Is Seidl's plan optimal for three particles with a Lorentzian repulsion?

On a continuous line, the unit cells from x = 0 to 8 have constant densities ρ = A 0.2, B 0.3, C 0.5, D 0.5, E 0.5, F 0.5, G 0.3, H 0.2. Pairs at distance d repel with w = 6.25/(d² + 6.25). V is the least mean repulsion of any plan, a joint distribution of the 3 positions with density ρ.

Bounds on V are rounded outwards (lower ones down, upper ones up), and percentages come from the printed numbers. Numbers after “at least” are rounded down, and those after “within” up.

With ∫xρ = 12 and ∫x²ρ = 59.40, the mean d² of a pair is at most (59.40 − 144/3) = 11.4, which would need a fixed centre of mass. As w is falling and convex in d², V ≥ 1.062.

The running totals of ρ are 0.2, 0.5, 1, 1.5, 2, 2.5, 2.8, 3. Seidl's plan puts particles where they reach t, t + 1 and t + 2, for t uniform in (0, 1), moving linearly through
t | positions | repulsion, at the unrounded positions
0 | 0, 3, 5 | 1.220
0.2 | 1, 3.4, 5.4 | 1.374
0.5 | 2, 4, 6 | 1.500
0.8 | 2.6, 4.6, 7 | 1.374
1 | 3, 5, 8 | 1.220
Integrating over t gives V ≤ 1.378863. The plan would be optimal if w were convex in d, but w is concave below d ≈ 1.44. The tangent at d = 2.5 stays under w down to 0, and using it on that stretch makes w convex and gives V ≥ 1.366653. The two differ because neighbours come within 2.00.

A plan on cell centres becomes a continuous one, with the same distances, when all particles slide together across their cells. This one gives V ≤ 1.389:
probability | cells | d | repulsion, rounded
0.2 | ADF | 3, 5, 2 | 0.410 + 0.200 + 0.610 = 1.220
0.3 | BDF | 2, 4, 2 | 0.610 + 0.281 + 0.610 = 1.501
0.3 | CEG | 2, 4, 2 | 0.610 + 0.281 + 0.610 = 1.501
0.2 | CEH | 2, 5, 3 | 0.610 + 0.200 + 0.410 = 1.220

For a lower bound, take any plan and round each coordinate up or down at random, independently and without bias, to a mesh of spacing h. That adds a variance of h²/6 on average, so if w″ ≤ κ the repulsion rises by at most κh²/6 for each pair, or κh²/2 in all. Here w″ peaks at d² = 6.25, and κ = 0.08 suffices. Whatever the plan, each cell's weight goes equally to its ends, giving node occupations m. So for any potential u on the nodes, the rounded plan costs at least the mesh bound, Σmu + min(repulsion − Σu), minimized over all their configurations. For h = 1, with an optimal u rounded:
x = 0, 1, 2, 3, 4, 5, 6, 7, 8: m = 0.1, 0.25, 0.4, 0.5, 0.5, 0.5, 0.4, 0.25, 0.1; u = 0, 0.281, 0.562, 0.856, 0.909, 0.895, 0.562, 0.281, 0
Rounded down, Σmu is 1.9201 and the minimum is −0.5326, with particles at 2, 4 and 6.

Finer meshes, with upper bounds from sliding plans across cells of side h (the best of which stands for V in gap/V), give
h | nodes | mesh bound | κh²/2, rounded up | V ≥ | V ≤ | gap/V | time
1 | 9 | 1.387 | 0.040 | 1.347 | 1.389 | 3.0% | 0.01 s
1/2 | 17 | 1.3808 | 0.0100 | 1.3708 | 1.3824 | 0.84% | <0.01 s
1/4 | 33 | 1.3792 | 0.0025 | 1.3767 | 1.3798 | 0.22% | 0.02 s
1/8 | 65 | 1.37896 | 0.00063 | 1.37833 | 1.37908 | 0.054% | 0.05 s
1/16 | 129 | 1.378890 | 0.000157 | 1.378733 | 1.378916 | 0.013% | 0.2 s
1/32 | 257 | 1.378869 | 0.000040 | 1.378829 | 1.378877 | 0.0035% | 1 s

The best of these bounds are 1.378829 ≤ V ≤ 1.378863, so Seidl's plan is within 0.0025%, but not proved optimal. Changing the range in w = s/(d² + s), and taking the better of the mesh h = 1/16 and the bounds from Seidl's plan:
s | V ≥ | V ≤ | Seidl's plan | which is
1 | 0.4016 | 0.4017 | 0.4017 | optimal, as the tangent at d = 1 leaves w unchanged at all its distances
2.25 | 0.7510 | 0.7511 | 0.7511 | optimal, as the tangent at d = 1.5 leaves w unchanged at all its distances
16 | 1.9682 | 1.9685 | 1.9893 | too high by at least 1.0%
56.25 | 2.5479 | 2.5481 | 2.5840 | too high by at least 1.4%